Delsarte–Yudin bounds for 70 particles on the sphere S² with the exponential repulsion exp(−8r)

N = 70 classical particles lie on the unit sphere in ℝ³, and r is the chord between two. The energy E sums exp(−8r) over all 2415 pairs, and E₀ is its minimum.

Bounds are rounded outwards (lower ones down, upper ones up). Gaps come from the printed bounds, and shares of the gap are rounded so that they add up.

Write exp(−8r) as f(t), with t = x·y = 1 − r²/2. The zonal polynomials of S² are P₁ = t, P₂ = (3t² − 1)/2, P₃ = (5t³ − 3t)/2, P₄ = (35t⁴ − 30t² + 3)/8, P₅ = (63t⁵ − 70t³ + 15t)/8, P₆ = (231t⁶ − 315t⁴ + 105t² − 5)/16, … By the addition theorem, each structure factor S_k = 1 + (1/35) Σ_pairs P_k(t) is a sum of squares. For h = Σ c_k P_k,
E = 2450 c₀ − 35 h(1) + Σ_pairs (f − h) + 35 Σ_(k≥1) c_k S_k,
so E₀ ≥ 2450 c₀ − 35 h(1) if h ≤ f and c₁, c₂, … ≥ 0.

Where should h touch f? The uniform moments are ⟨t^j⟩ = 0, 1/3, 0, 1/5, 0, 1/7, 0, 1/9, 0, … If S₁ to S_m vanished, a particle's 69 partners would have Σ t^j = 70⟨t^j⟩ − 1 = −1, 67/3, −1, 13, −1, 9, −1, 61/9, −1, … up to j = m. Rule m, the Gauss or Radau quadrature for these sums, puts w partners at each root t of a polynomial. As f's derivatives are nonnegative, its Hermite interpolant there is an h ≤ f. Each has c_k ≥ 0, and proves E₀ ≥ 35 Σ w f. The last column is the rule's own 1 + Σ w P_(m+1)(t), which no real configuration can make negative. The table skips some m, and its entries are calculated from the unrounded t and w.
m | polynomial | t (w) | f(t) | lower bound | S_(m+1)
1 | 69t + 1 | −0.014 (69) | 1.125×10⁻⁵ | 0.02 | −33
2 | (t + 1)(51t − 16) | −1 (17.24), 0.314 (51.76) | 1.125×10⁻⁷, 8.503×10⁻⁵ | 0.15 | −37
3 | 99t² + 3t − 32 | −0.584 (34.46), 0.554 (34.54) | 6.550×10⁻⁷, 0.0005213 | 0.63 | −25
4 | (t + 1)(80t² − 29t − 16) | −1 (7.65), −0.301 (35.3), 0.664 (26.05) | 1.125×10⁻⁷, 2.483×10⁻⁶, 0.001416 | 1.29 | −27
5 | 305t³ + 15t² − 177t − 3 | −0.778 (19.11), −0.017 (30.59), 0.746 (19.29) | 2.802×10⁻⁷, 1.109×10⁻⁵, 0.003347 | 2.27 | −20
7 | 189t⁴ + 14t³ − 156t² − 6t + 15 | −0.864 (11.93), −0.353 (22.38), 0.314 (22.41), 0.829 (12.27) | 1.958×10⁻⁷, 1.927×10⁻⁶, 8.524×10⁻⁵, 0.009256 | 4.04 | −17
10 | (t + 1)(66t⁵ − 21t⁴ − 60t³ + 14t² + 10t − 1) | −1 (1.89), −0.809 (10.87), −0.408 (16.51), 0.093 (17.76), 0.562 (14.35), 0.880 (7.62) | 1.125×10⁻⁷, 2.467×10⁻⁷, 1.477×10⁻⁶, 2.090×10⁻⁵, 0.0005588, 0.01995 | 5.616 | −13
13 | 1287t⁷ + 429t⁶ − 1881t⁵ − 495t⁴ + 765t³ + 135t² − 75t − 5 | −0.953 (4.22), −0.759 (9.14), −0.445 (12.54), −0.062 (13.88), 0.327 (13), 0.662 (10.19), 0.896 (6.03) | 1.362×10⁻⁷, 3.043×10⁻⁷, 1.241×10⁻⁶, 8.629×10⁻⁶, 9.311×10⁻⁵, 0.001395, 0.02615 | 6.0617 | −4.5
14 | degree 8 | −1 (0.94), −0.903 (5.61), …, 0.350 (12.28), 0.669 (9.81), 0.897 (5.94) | 1.125×10⁻⁷, 1.666×10⁻⁷, …, 0.0001092, 0.001493, 0.02650 | 6.0777 | 2.3
At m = 15, the rule has a root outside (−1, 1). Rule 14 has S₁₆ = 17, S₁₇ = −2.8, S₁₈ = −4.5, S₁₉ = 0.62, S₂₀ = −0.13.

For an explicit h of degree 5, round the nodes to −0.8, −0.8, 0, 0, 0.7, 0.7 (doubled where h is tangent). Calculated unrounded and shown to 5 decimals (or to one digit where that would give 0), f's divided differences are
order 0: 3×10⁻⁷, 3×10⁻⁷, 0.00001, 0.00001, 0.00204, 0.00204
order 1: 1×10⁻⁶, 0.00001, 0.00007, 0.00289, 0.02103
order 2: 0.00002, 0.00007, 0.00403, 0.02591
order 3: 0.00006, 0.00264, 0.03125
order 4: 0.00172, 0.01907
order 5: 0.01157
h = 3×10⁻⁷ + (1×10⁻⁶)(t + 0.8) + 0.00002(t + 0.8)² + 0.00006(t + 0.8)²t + 0.00172(t + 0.8)²t² + 0.01157(t + 0.8)²t²(t − 0.7)
= 0.00001 + 0.00007t − 0.00396t² − 0.00274t³ + 0.01213t⁴ + 0.01157t⁵
= 0.00112 + 0.00338 P₁ + 0.00429 P₂ + 0.00405 P₃ + 0.00277 P₄ + 0.00147 P₅.
Here f − h = (t + 0.8)²t²(t − 0.7)² f⁽⁶⁾(ξ)/720 ≥ 0, h(1) = 0.01708 and E₀ ≥ 2.1.

Rule 14 violates S₁₇ ≥ 0. Linear programs go further, with h ≤ f proved in interval arithmetic.
degree | k > 14 held at S_k ≈ 0 | nearest shells t (w) with w ≥ 0.01, uncertified | lower bound | next S_k ≤ −0.002 (k ≤ 38) | seconds
17 | 17 | 0.351 (12.23), 0.669 (9.79), 0.897 (5.94) | 6.0782 | S₁₈ = −7.3 | 0.1
18 | 17, 18 | 0.357 (11.93), 0.671 (9.71), 0.897 (5.93) | 6.0801 | S₁₉ = −6.9 | 0.1
19 | 17, 18, 19 | 0.369 (11.2), 0.672 (9.58), 0.897 (5.91) | 6.0824 | S₂₀ = −8.1 | 0.09
20 | 17, 18, 19, 20 | 0.397 (8.87), 0.675 (9.35), 0.897 (5.89) | 6.0854 | S₂₁ = −7.8 | 0.1
38 | 17, 18, 19, 20, 21, 22, 23, 24, 25, 26, 29, 33, 34, 35, 36, 37, 38 | 0.614 (5.36), 0.707 (5.23), 0.898 (5.78) | 6.0964 | – | 0.3

The best of 1000 numerical descents has, numerically, the point group D2d and 11 kinds of site, with t from −1 to 0.912. Its verified energy gives 6.0964 ≤ E₀ ≤ 6.1431. Relative to the upper bound, the gap is 100% at degree 1, 98% at 2, 90% at 3, 79% at 4, 63% at 5, 34% at 7, 8.6% at 10, 1.3% at 13, 1.1% at 14, 1.1% at 17, 1.0% at 18, 0.99% at 19, 0.94% at 20 and 0.76% at 38.

Of the remaining gap of 0.0467, Σ (f − h) supplies 42.5% (all shares are uncertified, and from unrounded values). Here the trial's pairs are assigned to the relaxed optimum's nearest shell in t, for the first 7 of 16:
r | partners, relaxed | partners, trial | share of gap
0.451 | 5.78 | 5.94 | 39.9%
0.765 | 5.23 | 4.8 | 1.7%
0.878 | 5.36 | 6.11 | 0.7%
1.129 | 8.86 | 8.23 | 0.1%
1.252 | 4.32 | 3.66 | under 0.1%
1.346 | 1.16 | 3.31 | under 0.1%
1.446 | 9.20 | 7.03 | under 0.1%
The S_k supply 57.5%, with 26.0% from those that the next table leaves out. Forbidding P_k at degree 38 adds the last column to the relative gap. A 0 means zero within the solvers' tolerance.
k | c_k | relaxed S_k | trial S_k | share of gap | loss
1 | 0.0136 | 0 | 0 | 0% | 99%
2 | 0.0199 | 0 | 9.1×10⁻⁶ | under 0.1% | 98%
11 | 0.00282 | 0 | 0.048 | 10.1% | 6.4%
12 | 0.00145 | 0 | 0.031 | 3.4% | 3.2%
13 | 0.000600 | 0 | 0.037 | 1.7% | 1.2%
14 | 0.000160 | 0 | 0.96 | 11.5% | 0.085%
15 | 0 | 7.4 | 7.2 | 0% | 0
16 | 0 | 5.8 | 3.2 | 0% | 0
17 | 6.87×10⁻⁵ | 0 | 0.93 | 4.8% | 0.12%

No slack term can exceed the gap, so a ground state has every r ≥ 0.23 (by interval bounds on the last f − h; the trial's least is 0.420) and S₁ ≤ 0.0467/(35c₁) ≤ 0.099, or |Σx| ≤ 2.7.